Blume–Capel model on the simple cubic lattice, with J₁, J₂, h and D

The infinite simple cubic lattice consists of the integer points (x, y, z), with metric R² = x² + y² + z². Each site has a spin S = 0 or ±1, and H = Σ J SᵢSⱼ + Σ D Sᵢ² − Σ h Sᵢ, counting each pair once, with couplings labelled by symmetry class.

class | R² | example | pairs per site
1 | 1 | (0,0,0) to (1,0,0) | 3
2 | 2 | (0,0,0) to (1,1,0) | 6

Bound the ground-state energy per site, E₀, for (J₁, J₂, h, D) = (4, 3, 56, 10), (3, 3, 16, 10), (4, 1, 19, 1), (−3, 2, 2, 5), (−12, 9, 41, 25), (−3, 3, 11, 5) and (12, 1, 62, 7).

With spatial averages M = ⟨S⟩, Q = ⟨S²⟩ and C = ⟨SᵢSⱼ⟩, the energy per site is E = 3J₁C₁ + 6J₂C₂ − hM + DQ. An inequality that holds in every state of a small cluster can be averaged over all the cluster's symmetry images. That makes it a linear constraint on these moments in any configuration, periodic or not. Below, a, b, c, … are the values on a cluster's sites, in order, and brackets give the classes of their pairs. Each step adds a constraint that the last optimum violates, and minimizes E again. The steps were picked from a wider search, with the final certificate known.

For (4, 3, 56, 10), E = −56M + 10Q + 12C₁ + 18C₂. Term by term, E ≥ −86 at the moments (M, Q, C₁, C₂) = (1, 0, −1, −1).
On the site a (0,0,0), the integer N = a has ⟨N⟩ = M and ⟨N²⟩ = Q, so N(N−1) ≥ 0 gives L₁ = −M + Q ≥ 0. It was −1 at the last optimum; now linear programming gives E ≥ −76 at (1, 1, −1, −1).
On (0,0,0), (1,1,0) [in class 2], (a+b−1)(a+b−2) ≥ 0 gives L₂ = 1 − 3M + Q + C₂ ≥ 0. It was −2; now E ≥ −40 at (1, 1, −1, 1).
On (0,0,0), (1,0,0) [in class 1], (a+b−1)(a+b−2) ≥ 0 gives L₃ = 1 − 3M + Q + C₁ ≥ 0. It was −2; now E ≥ −116/3 at (1/3, 1, −1, −1).
On the sites of L₂, (a+b)(a+b−1) ≥ 0 gives L₄ = −M + Q + C₂ ≥ 0. It was −1/3; now E ≥ −33 at (1/2, 1, −1/2, −1/2).
On the sites of L₂, −a − b + ab ≥ −1 in all 3² states, so L₅ = 1 − 2M + C₂ ≥ 0. It was −1/2; now E ≥ −55/2 at (1/4, 3/4, −1, −1/2).
On the square a (0,0,0), b (1,0,0), c (0,1,0), d (1,1,0) [ab, ac, bd, cd in class 1; ad, bc in 2], N = a+b+c+d has ⟨N⟩ = 4M and ⟨N²⟩ = 4Q + 8C₁ + 4C₂, so (N−2)(N−3) ≥ 0 gives L₆ = 3 − 10M + 2Q + 4C₁ + 2C₂ ≥ 0. It was −3; now E ≥ −20 at (1/2, 1/2, 1/4, 0).
On the regular tetrahedron a (0,0,0), b (1,1,0), c (1,0,1), d (0,1,1) [all pairs in class 2], N = a+b+c+d has ⟨N⟩ = 4M and ⟨N²⟩ = 4Q + 12C₂, so (N−2)(N−3) ≥ 0 gives L₇ = 3 − 10M + 2Q + 6C₂ ≥ 0. It was −1; now E ≥ −39/2 at (3/4, 3/4, 1/2, 1/2).
The certificate is E + 39/2 = 3L₁ + 9L₅ + 3L₆ + (1/2)L₇, in which no term is negative. From above, a search of periodic cells suggests S = 0 at (0,0,0); otherwise S = +1, with periods (1,1,1), (1,−1,1), (−1,1,1) (4-site cell). Per cell SᵢSⱼ sums to 6 over 12 and 12 over 24 pairs, which matches the optimum, so E₀ = −39/2.
Relative to the ordering energy (a uniformly random configuration’s energy minus this one’s), 20/3 + 39/2 = 157/6, the gap went 254%, 216%, 78%, 73%, 52%, 31%, 1.9%, 0, and dropping one constraint reopens it to 2.9% (L₅), 24% (L₆) or 1.9% (L₇). Dropping just L₁ costs nothing. As M = 3/4 − (1/2)L₁ − (3/2)L₅ + (1/4)L₇, any configuration within ε of E₀ has 3/4 − (1/6)ε ≤ M ≤ 3/4 + (1/2)ε.

For (3, 3, 16, 10), E = −16M + 10Q + 9C₁ + 18C₂. With L₁ to L₇, E ≥ −65/4 at (−1/8, 7/8, −1, −1).
On (0,0,0), (1,0,0), (0,1,0) [ab, ac in 1; bc in 2], (a+b+c)(a+b+c−1) ≥ 0 gives L₈ = −3M + 3Q + 4C₁ + 2C₂ ≥ 0. It was −3; now E ≥ −19/2 at (−1/8, 7/8, −1/4, −1).
On (1,0,0), (0,1,0), (0,0,1) [all pairs in class 2], (a+b+c)(a+b+c−1) ≥ 0 gives L₉ = −M + Q + 2C₂ ≥ 0. It was −1; now E ≥ −59/14 at (2/7, 1, −5/14, −5/14).
On the sites of L₇, N = a+b+c+d has ⟨N⟩ = 4M and ⟨N²⟩ = 4Q + 12C₂, so N(N−1) ≥ 0 gives L₁₀ = −M + Q + 3C₂ ≥ 0. It was −5/14; now E ≥ −73/28 at (2/7, 1, −5/12, −5/21).
On the sites of L₆, N = a+b+c+d has ⟨N⟩ = 4M and ⟨N²⟩ = 4Q + 8C₁ + 4C₂, so (N−1)(N−2) ≥ 0 gives L₁₁ = 1 − 6M + 2Q + 4C₁ + 2C₂ ≥ 0. It was −6/7; now E ≥ −3/2 at (1/4, 1/4, 0, 0).
The certificate is E + 3/2 = (1/4)L₁ + (3/4)L₈ + (9/2)L₁₀ + (3/2)L₁₁. Take S = +1 at (0,0,0); otherwise S = 0, with periods (1,1,1), (1,−1,1), (−1,1,1) (4-site cell). Per cell SᵢSⱼ sums to 0 over 12 and 0 over 24 pairs, which matches the optimum, so E₀ = −3/2.
Relative to the ordering energy, 20/3 + 3/2 = 49/6, the gap went 181%, 98%, 33%, 14%, 0, and dropping one constraint reopens it to 23% (L₈), 24% (L₁₀) or 14% (L₁₁). Dropping just L₁ costs nothing. The simpler choice of S = 0 everywhere has moments (0, 0, 0, 0), so the certificate's nonzero term is L₁₁ = 1, and it lies (3/2)·1 = 3/2 above the lower bound.

For (4, 1, 19, 1), E = −19M + Q + 12C₁ + 6C₂. With L₁ to L₁₁, E ≥ −17/2 at (1/2, 1, −1/2, 1).
The certificate is E + 17/2 = (1/4)L₆ + (11/4)L₁₁ + 5(1 − Q). Take S = −1 at (0,0,0); otherwise S = +1, with periods (1,1,1), (1,−1,1), (−1,1,1) (4-site cell). Per cell SᵢSⱼ sums to 0 over 12 and 0 over 24 pairs, and the moments are (1/2, 1, 0, 0), so E₀ = −17/2.
Relative to the ordering energy, 2/3 + 17/2 = 55/6, dropping one constraint reopens the gap to 2.2% (L₆) or 26% (L₁₁). The simpler choice of S = +1 where y + z ≡ 0 mod 2; otherwise S = 0 (2-site cell) has moments (1/2, 1/2, 1/6, 1/6), so the certificate's nonzero term is 1 − Q = 1/2, and it lies 5·(1/2) = 5/2 above the lower bound.

For (−3, 2, 2, 5), E = −2M + 5Q − 9C₁ + 12C₂. With L₁ to L₁₁, E ≥ −11 at (−1, 0, 1, −1/3).
On the sites of L₂, (a+b)(a+b+1) ≥ 0 gives L₁₂ = M + Q + C₂ ≥ 0. It was −4/3; now E ≥ −9 at (0, 0, 1, 0).
On the sites of L₆, N = a−b−c+d has ⟨N⟩ = 0 and ⟨N²⟩ = 4Q − 8C₁ + 4C₂, so N(N−1) ≥ 0 gives L₁₃ = Q − 2C₁ + C₂ ≥ 0. It was −2; now E ≥ −9/4 at (−1/2, 1, 1/4, −1/2).
On the sites of L₉, ab + ac + bc ≥ −1 in all 3³ states, so L₁₄ = 1 + 3C₂ ≥ 0. It was −1/2; now E ≥ −2 at (0, 1, 1/3, −1/3).
The certificate is E + 2 = 2L₁₀ + (9/2)L₁₃ + (1/2)L₁₄ + (3/2)(1 − Q). Take S = −1 where z ≡ 0 mod 2; otherwise S = +1 (2-site cell). Per cell SᵢSⱼ sums to 2 over 6 and −4 over 12 pairs, which matches the optimum, so E₀ = −2.
Relative to the ordering energy, 10/3 + 2 = 16/3, the gap went 169%, 131%, 4.7%, 0, and dropping one constraint reopens it to 11% (L₁₀), 131% (L₁₃) or 4.7% (L₁₄). For general couplings the multipliers are h on L₁₀, −3J₁/2 on L₁₃, (J₁ + 4J₂ − 2h)/2 on L₁₄ and (2h − 3J₁ − 2D)/2 on (1 − Q). Varying h alone, the proof holds for 1/2 ≤ h ≤ 5/2.

For (−12, 9, 41, 25), E = −41M + 25Q − 36C₁ + 54C₂. With L₁ to L₁₄, E ≥ −127/8 at (3/8, 1, 19/48, −5/24).
On the sites of L₇, N = a+b+c+d has ⟨N⟩ = 4M and ⟨N²⟩ = 4Q + 12C₂, so (N−1)(N−2) ≥ 0 gives L₁₅ = 1 − 6M + 2Q + 6C₂ ≥ 0. It was −1/2; now E ≥ −27/2 at (1/2, 1, 1/2, 0).
On a (0,0,0), b (1,0,0), c (0,1,0), d (1,1,0), e (0,0,1), add these lines, whose means follow the arrows:
  a − (b + c + e) → −2M
  a² + b² + c² → 3Q
  −(ae + bd + cd) − 2(ab + ac) → −7C₁
  2bc + ad + be + ce → 5C₂
Over 3⁵ states the least sum is −1, so L₁₆ = 1 − 2M + 3Q − 7C₁ + 5C₂ ≥ 0. It was −1/2; now E ≥ −11 at (1/2, 1/2, 1/3, 1/6).
The certificate is E + 11 = (1/7)L₁ + (4/7)L₇ + (29/7)L₁₅ + (36/7)L₁₆. Take S = +1 where z ≡ 0 mod 2; otherwise S = 0 (2-site cell). Per cell SᵢSⱼ sums to 2 over 6 and 2 over 12 pairs, which matches the optimum, so E₀ = −11.
Relative to the ordering energy, 50/3 + 11 = 83/3, the gap went 18%, 9.0%, 0, and dropping one constraint reopens it to 1.0% (L₇), 7.5% (L₁₅) or 9.0% (L₁₆). Dropping just L₁ costs nothing. As Q = 1/2 + L₁ − (1/4)L₇ + (1/4)L₁₅, any configuration within ε of E₀ has 1/2 − (7/16)ε ≤ Q ≤ 1/2 + 7ε.

For (−3, 3, 11, 5), E = −11M + 5Q − 9C₁ + 18C₂. With L₁ to L₁₆, E ≥ −36/7 at (1/4, 1, 9/28, −1/4).
On the regular tetrahedron a (0,0,0), b (1,1,0), c (1,0,1), d (0,1,1), add:
  −(a + b + c + d) → −4M
  ab + ac + ad + bc + bd + cd → 6C₂
Over 3⁴ states the least sum is −2, so L₁₇ = 1 − 2M + 3C₂ ≥ 0. It was −1/4; now E ≥ −125/28 at (1/4, 3/4, 23/84, −1/6).
On a (0,0,0), b (1,0,0), c (0,1,0), d (1,1,0), e (0,0,1), f (1,0,1), g (0,1,1), add:
  −(b + c + e) − 2a − 3(d + f + g) → −14M
  4a² + b² + c² + d² + e² + f² + g² → 10Q
  −2(bd + bf + cd + cg + ef + eg) − 4(ab + ac + ae) → −24C₁
  4(ad + af + ag) + 2(bc + be + ce + df + dg + fg) → 24C₂
Over 3⁷ states the least sum is −6, so L₁₈ = 3 − 7M + 5Q − 12C₁ + 12C₂ ≥ 0. It was −2/7; now E ≥ −17/4 at (1/4, 3/4, 1/4, −1/6).
The certificate is E + 17/4 = (3/4)L₁₀ + (1/4)L₁₅ + (7/4)L₁₇ + (3/4)L₁₈. Take S = −1 at (0,0,0); S = 0 at (0,0,1); otherwise S = +1, with periods (1,0,0), (0,2,0), (0,0,2) (4-site cell). Per cell SᵢSⱼ sums to 3 over 12 and −4 over 24 pairs, which matches the optimum, so E₀ = −17/4.
Relative to the ordering energy, 10/3 + 17/4 = 91/12, the gap went 12%, 2.8%, 0, and dropping one constraint reopens it to 2.5% (L₁₀), 1.6% (L₁₅), 5.8% (L₁₇) or 2.8% (L₁₈). For general couplings the multipliers are (3J₁ + 8J₂ − 2h + 2D)/4 on L₁₀, (J₁ − 4J₂ + h + D)/4 on L₁₅, (8J₂ − J₁ − 4D)/4 on L₁₇ and −J₁/4 on L₁₈. Varying h alone, the proof holds for 10 ≤ h ≤ 25/2. Below 10 the structure is beaten by S = −1 where z ≡ 0 mod 2; otherwise S = +1 (2-site cell), with moments (0, 1, 1/3, −1/3).

For (12, 1, 62, 7), E = −62M + 7Q + 36C₁ + 6C₂. With L₁ to L₁₈, E ≥ −36 at (1/2, 1, −1/2, 1).
On the sites of L₃, −a − b + ab ≥ −1 in all 3² states, so L₁₉ = 1 − 2M + C₁ ≥ 0. It was −1/2; now E ≥ −26 at (0, 1, −1, 1/2).
On the cube a (0,0,0), b (1,0,0), c (0,1,0), d (1,1,0), e (0,0,1), f (1,0,1), g (0,1,1), k (1,1,1), add:
  −18(a + b + c + d + e + f + g + k) → −144M
  5(a² + b² + c² + d² + e² + f² + g² + k²) → 40Q
  9(ab + ac + ae + bd + bf + cd + cg + dk + ef + eg + fk + gk) → 108C₁
  4(ad + af + ag + bc + be + bk + ce + ck + df + dg + ek + fg) → 48C₂
Over 3⁸ states the least sum is −32, so L₂₀ = 8 − 36M + 10Q + 27C₁ + 12C₂ ≥ 0. It was −3; now E ≥ −103/4 at (1/4, 1/4, −1/2, 1).
On the sites of L₃, (a+b)(a+b−1) ≥ 0 gives L₂₁ = −M + Q + C₁ ≥ 0. It was −1/2; now E ≥ −199/8 at (3/8, 5/8, −1/4, 1/2).
The certificate is E + 199/8 = (3/4)L₁₁ + (169/8)L₁₉ + (3/8)L₂₀ + (7/4)L₂₁. Take S = −1 at (0,0,0); S = 0 at (1,1,0), (1,0,1), (0,1,1); otherwise S = +1, with periods (2,0,0), (0,2,0), (0,0,2) (8-site cell). Per cell SᵢSⱼ sums to −6 over 24 and 24 over 48 pairs, which matches the optimum, so E₀ = −199/8.
Relative to the ordering energy, 14/3 + 199/8 = 709/24, the gap went 38%, 3.8%, 3.0%, 0, and dropping one constraint reopens it to 0.32% (L₁₁), 32% (L₁₉), 3.8% (L₂₀) or 3.0% (L₂₁). The simpler choice of S = −1 at (0,0,0); S = 0 at (0,1,1); otherwise S = +1, with periods (1,0,1), (1,0,−1), (0,2,0) (4-site cell) has moments (1/4, 3/4, −1/2, 7/12), so the certificate's nonzero term is L₁₁ = 1/6, and it lies (3/4)·(1/6) = 1/8 above the lower bound.

The searches whose results were kept took 0.9 s.